One electron on the bare nuclei of C₃H₅NO (SMILES CC(O)C#N)

The 10 nuclei of C₃H₅NO are fixed by this idealized Z-matrix, in bohr and degrees:
C1
C2 C1 2.85
O3 C2 2.7 C1 108
C4 C2 2.8 C1 111 O3 −120
N5 C4 2.2 C2 180
H6 C1 2.05 C2 110 O3 −55
H7 C1 2.05 C2 112 O3 180
H8 C1 2.05 C2 111 O3 60
H9 C2 2.05 C1 109 H6 60
H10 O3 1.85 C2 107 C1 −170
One nonrelativistic electron in ℝ³ has H = −½Δ − Σ Zᵢ/rᵢ in atomic units. We enclose the deepest levels of this ion, C₃H₅NO³⁷⁺.

Bounds are rounded outwards (lower ones down, upper ones up). Percentages come from the printed numbers.

Near a nucleus Z, the other 9 attract by Φ + U₁ + U₂ + …, where the multipole Uₗ has the angular mean square (Mₗrˡ)²/(2l+1), so M₁ is the field. Its 1s level should be near e = −Z²/2 − Φ. Distances are shown rounded, but all sums use them unrounded.
C1: Φ = 6/2.85 + 8/4.49 + 6/4.66 + 7/6.58 + 3×1/2.05 + 1/4.02 + 1/6.08 ≈ 8.116, so e ≈ −26.116. The fields, 0.74 from C2, 0.40 from O3, 0.28 from C4, 0.24 from H6 and 5 more, combine to M₁ = 1.25; M₂ = 0.257 and M₃ = 0.198.
C2: Φ = 6/2.85 + 8/2.7 + 6/2.8 + 7/5 + 1/4.04 + 1/4.09 + 1/4.06 + 1/2.05 + 1/3.69 ≈ 10.108, so e ≈ −28.108. The fields, 1.1 from O3, 0.77 from C4, 0.74 from C1, 0.28 from N5 and 5 more, combine to M₁ = 0.829; M₂ = 0.254 and M₃ = 0.311.
O3: Φ = 2×6/4.49 + 6/2.7 + 7/6.43 + 1/4.88 + 1/6.31 + 1/4.99 + 1/3.82 + 1/1.85 ≈ 7.350, so e ≈ −39.350. The fields, 0.82 from C2, 0.30 from C4, 0.30 from C1, 0.29 from H10 and 5 more, combine to M₁ = 1.50; M₂ = 0.373 and M₃ = 0.164.
C4: Φ = 6/4.66 + 6/2.8 + 8/4.49 + 7/2.2 + 1/6.43 + 1/5.18 + 1/5.15 + 1/4.06 + 1/4.63 ≈ 9.400, so e ≈ −27.400. The fields, 1.4 from N5, 0.77 from C2, 0.40 from O3, 0.28 from C1 and 5 more, combine to M₁ = 0.210; M₂ = 1.02 and M₃ = 0.197.
N5: Φ = 6/6.58 + 6/5 + 8/6.43 + 6/2.2 + 1/8.48 + 1/6.77 + 1/6.74 + 1/6.10 + 1/6.20 ≈ 6.823, so e ≈ −31.323. The fields, 1.2 from C4, 0.24 from C2, 0.19 from O3, 0.14 from C1 and 5 more, combine to M₁ = 1.88; M₂ = 0.661 and M₃ = 0.271.

Cutting space into disjoint balls and their exterior, with Neumann conditions, lowers every level. For a nucleus alone in a ball of radius d, the slopes of hydrogen's regular s and p solutions at Zd give floors, in units of Z²: O (d = 1) has its first two levels above −0.501×64 and −0.159×64; N (d = 0.8) has its first two levels above −0.503×49 and −0.181×49; C (d = 0.9) has its first two levels above −0.504×36 and −0.183×36; H (d = 0.6) has no level under −2.557. In C2's ball the others attract by at most Σ Z/(distance − 0.9) ≈ 6/1.95 + 8/1.8 + 6/1.9 + 7/4.1 + 1/3.14 + 1/3.19 + 1/3.16 + 1/1.15 + 1/2.79, which rounds up to 14.6. The exterior's potential is harmonic, so it is lowest on some ball's surface. For each ball, here are that attraction, the floors under its first two levels, and the floor under the potential on its surface.
ball | others | first | second | surface
C1 | 11.3 | −29.5 | −17.9 | −18.0
C2 | 14.6 | −32.8 | −21.2 | −21.3
O3 | 10.5 | −42.6 | −20.7 | −18.5
C4 | 13.7 | −31.9 | −20.3 | −20.4
N5 | 9.1 | −33.8 | −18.0 | −17.9
H10 (the worst H) | 13.0 | −15.6 | – | −14.7
So at most 5 levels lie under ρ = −21.3, set by C2's surface, and the ground energy is at least −42.6, against −722 for the united atom.

With that count, Temple's lower bound lies about σ²/(−21.3 − e) under the energy of a trial function with variance σ². A plain 1s has σ² ≈ M₁²/Z² + 9M₂²/2Z⁴ + 45M₃²/Z⁶. The factor 1 + Σ Uₗ(1/(lZ²) + r/((l+1)Z)), over l ≤ L, cancels those multipoles and gains about 9M₁²/4Z⁴ + 15M₂²/2Z⁶ + 525M₃²/8Z⁸.
C1: σ² ≈ 1.25²/36 + 0.257²/288 + 0.198²/1037 ≈ 0.044, and with every remainder bounded it is at most 0.045, costing 0.045/4.82 = 0.0093. Polarizing gains 0.0027 + 1.1×10⁻⁵ + 1.5×10⁻⁶, and leaves σ² ≤ 0.00053, 0.00014, 8.4×10⁻⁵ for L = 1, 2, 3.
C2: σ² ≈ 0.829²/36 + 0.254²/288 + 0.311²/1037 ≈ 0.019, and with every remainder bounded it is at most 0.020, costing 0.020/6.81 = 0.0029. Polarizing gains 0.0012 + 1.0×10⁻⁵ + 3.8×10⁻⁶, and leaves σ² ≤ 0.00033, 0.00014, 2.3×10⁻⁵ for L = 1, 2, 3.
O3: σ² ≈ 1.50²/64 + 0.373²/910 + 0.164²/5825 ≈ 0.035, and with every remainder bounded it is at most 0.036, costing 0.036/18.1 = 0.0020. Polarizing gains 0.0012 + 4.0×10⁻⁶ + 1.1×10⁻⁷, and leaves σ² ≤ 0.00022, 1.9×10⁻⁵, 1.3×10⁻⁵ for L = 1, 2, 3.
C4: σ² ≈ 0.210²/36 + 1.02²/288 + 0.197²/1037 ≈ 0.0049, and with every remainder bounded it is at most 0.0051, costing 0.0051/6.10 = 0.00084. Polarizing gains 7.7×10⁻⁵ + 0.00017 + 1.5×10⁻⁶, and leaves σ² ≤ 0.0039, 8.9×10⁻⁵, 4.3×10⁻⁵ for L = 1, 2, 3.
N5: σ² ≈ 1.88²/49 + 0.661²/534 + 0.271²/2614 ≈ 0.073, and with every remainder bounded it is at most 0.074, costing 0.074/10.0 = 0.0074. Polarizing gains 0.0033 + 2.8×10⁻⁵ + 8.4×10⁻⁷, and leaves σ² ≤ 0.0014, 0.00015, 0.00011 for L = 1, 2, 3.

Lehmann's method treats the 5 functions together: if (H−λ)(H−ρ) is negative on the span of m of them, m levels lie between λ and ρ. Terms between sites are bounded by Cauchy–Schwarz. This and Ritz's upper bounds take 0.6 s of interval arithmetic. The table has each level's enclosure without polarization, its widths before rounding as L grows, and the best enclosure.
level | near | L=0 | widths at L=1, 2, 3 | best | width/Φ
1 | O3 | [−39.3519, −39.3498] | 1×10⁻⁵, 9×10⁻⁷, 6×10⁻⁷ | [−39.3510913, −39.3510906] | 1×10⁻⁵%
2 | N5 | [−31.3303, −31.3229] | 0.0001, 1×10⁻⁵, 9×10⁻⁶ | [−31.326307, −31.326296] | 0.0002%
3 | C2 | [−28.1110, −28.1080] | 5×10⁻⁵, 2×10⁻⁵, 4×10⁻⁶ | [−28.109232, −28.109227] | 5×10⁻⁵%
4 | C4 | [−27.40041, −27.39956] | 0.0006, 2×10⁻⁵, 1×10⁻⁵ | [−27.39983, −27.39981] | 0.0002%
5 | C1 | [−26.1248, −26.1155] | 0.0001, 3×10⁻⁵, 2×10⁻⁵ | [−26.11832, −26.11829] | 0.0004%

The C levels spread over at least 1.99, from C2 up to C1. To more digits N5's e is in [−31.3229323, −31.3229322], so level 2 lies between 0.00336 and 0.00338 below it. The balls' −42.6 was 8.3% too low.